Building the Kantorovich potential of four electrons on 9 sites of a square lattice

A finite lattice model has four electrons, at most one per site. The sites are A (0,0), B (1,0), C (2,0), D (0,1), E (1,1), F (2,1), G (0,2), H (1,2), J (2,2):

  A B C
  D E F
  G H J

The Coulomb pair energy 100/r is rounded to w = 100, 71, 50, 45, 35 at squared distances r² = 1, 2, 4, 5, 8. The mean occupations are ρ = A 0.2, B 0.4, C 0.6, D 0.3, E 0.5, F 0.9, G 0.2, H 0.4, J 0.5. A plan is a mixture of configurations (lists of occupied sites) with these means, and V is the least mean repulsion of any plan. No quantum state with these occupations has less.

The pair energies are
    B   C   D   E   F   G   H   J
A 100  50 100  71  45  50  45  35
B     100  71 100  71  45  50  45
C          45  71 100  35  45  50
D             100  50 100  71  45
E                 100  71 100  71
F                      45  71 100
G                         100  50
H                             100

Given any potential u on the sites, call a configuration's repulsion minus its sum of u its net energy. If c is the lowest of the 126 net energies, averaging gives V ≥ c + Σ u_i ρ_i. Start from u = 0. The lowest configuration is ACGJ, so V ≥ c = 50 + 50 + 35 + 35 + 50 + 50 = 270.

If every lowest configuration has at most k electrons in a set S, but ρ(S) > k, raising u on S by δ gains δ(ρ(S) − k), until a fuller configuration ties. Each step scans many sets for an S with a large gain. It lists the configurations that are lowest, then one that ties with them soonest and its present net energy.
1. S = BEF has ρ = 1.8 but gets none from ACGJ. ABFG has 2 there, at 356, so δ = 86/2 = 43. Now u = (0, 43, 0, 0, 43, 43, 0, 0, 0), c = 270, V ≥ 347.4.
2. S = CEFHJ has ρ = 2.9 but gets at most 2 from ABFG, ACGJ, BFGJ. ACEJ has 3 there, at 348 − 43 = 305, so δ = 35. Now u = (0, 43, 35, 0, 78, 78, 0, 35, 35), c = 200, V ≥ 378.9.
3. S = DEF has ρ = 1.7 but gets at most 1 from ACEJ, ACGJ, BFGJ, CEGJ. AEFG has 2 there, at 382 − 78 − 78 = 226, so δ = 26. Now u = (0, 43, 35, 26, 104, 104, 0, 35, 35), c = 174, V ≥ 397.1.
4. S = BCEFHJ has ρ = 3.3 but gets at most 3 from ACEJ, AEFG, BDFJ, BFGJ, CEGJ. BEFJ has 4 there, at 487 − 43 − 104 − 104 − 35 = 201, so δ = 27. Now u = (0, 70, 62, 26, 131, 131, 0, 62, 62), c = 93, V ≥ 405.2.
5. S = CFHJ has ρ = 2.4 but gets 2 from ACEJ, BDFJ, BEFJ, BFGJ, CEGJ. ACFH has 3 there, at 356 − 62 − 131 − 62 = 101, so δ = 8. Now u = (0, 70, 70, 26, 131, 139, 0, 70, 70), c = 77, V ≥ 408.4.
6. S = ADEFG has ρ = 2.1 but gets 2 from ACEJ, ACFH, BDFJ, BEFJ, BFGJ, CDFH, CEFH, CEGJ. AEFJ has 3 there, at 422 − 131 − 139 − 70 = 82, so δ = 5. Now u = (5, 70, 70, 31, 136, 144, 5, 70, 70), c = 67, V ≥ 408.9.

The lowest configurations can now be mixed into ρ, and such a plan attains the bound:
probability | configuration | repulsion | sum of u
0.3 | BDFJ | 71 + 71 + 45 + 50 + 45 + 100 = 382 | 315
0.3 | CEFH | 71 + 100 + 45 + 100 + 100 + 71 = 487 | 420
0.1 | ACEJ | 50 + 71 + 35 + 71 + 50 + 71 = 348 | 281
0.1 | ACFH | 50 + 45 + 45 + 100 + 45 + 71 = 356 | 289
0.1 | BFGJ | 71 + 45 + 45 + 45 + 100 + 50 = 356 | 289
0.1 | CEFG | 71 + 100 + 35 + 100 + 71 + 45 = 422 | 355
Hence V = 0.3·382 + 0.3·487 + 0.1·348 + 0.1·356 + 0.1·356 + 0.1·422 = 408.9, which is 98.76 below the mean field, Σ_{i<j} w_ij ρ_i ρ_j = 507.66. Relative to that 98.76, the gap was 141% initially, 62% after step 1, 12% after step 3 and 0.51% after step 5.

Since c doesn't depend on ρ, the same u is a tangent bound for every other density:
charge moved | tangent bound | exact | an optimal plan
0.2 from D to G | 408.9 − 0.2·26 = 403.7 | 403.7 | 0.3 BFGJ + 0.3 CEFH + 0.1 ACEJ + 0.1 ACFH + 0.1 BDFJ + 0.1 CEFG
0.2 from F to G | 408.9 − 0.2·139 = 381.1 | 381.5 | 0.2 ACEJ + 0.2 BDFH + 0.2 BFGJ + 0.1 CDFH + 0.1 CEFG + 0.1 CEFH + 0.1 CEGJ
0.4 from F to D | 408.9 − 0.4·113 = 363.7 | 370.3 | 0.4 BDFH + 0.3 CDEJ + 0.1 ACEJ + 0.1 ACFG + 0.1 CEGJ
0.4 from J to C | 408.9 + 0.4·0 = 408.9 | 422.5 | 0.3 BCFH + 0.2 CEFG + 0.1 ACEF + 0.1 ACEJ + 0.1 BCDF + 0.1 CDEF + 0.1 CDFH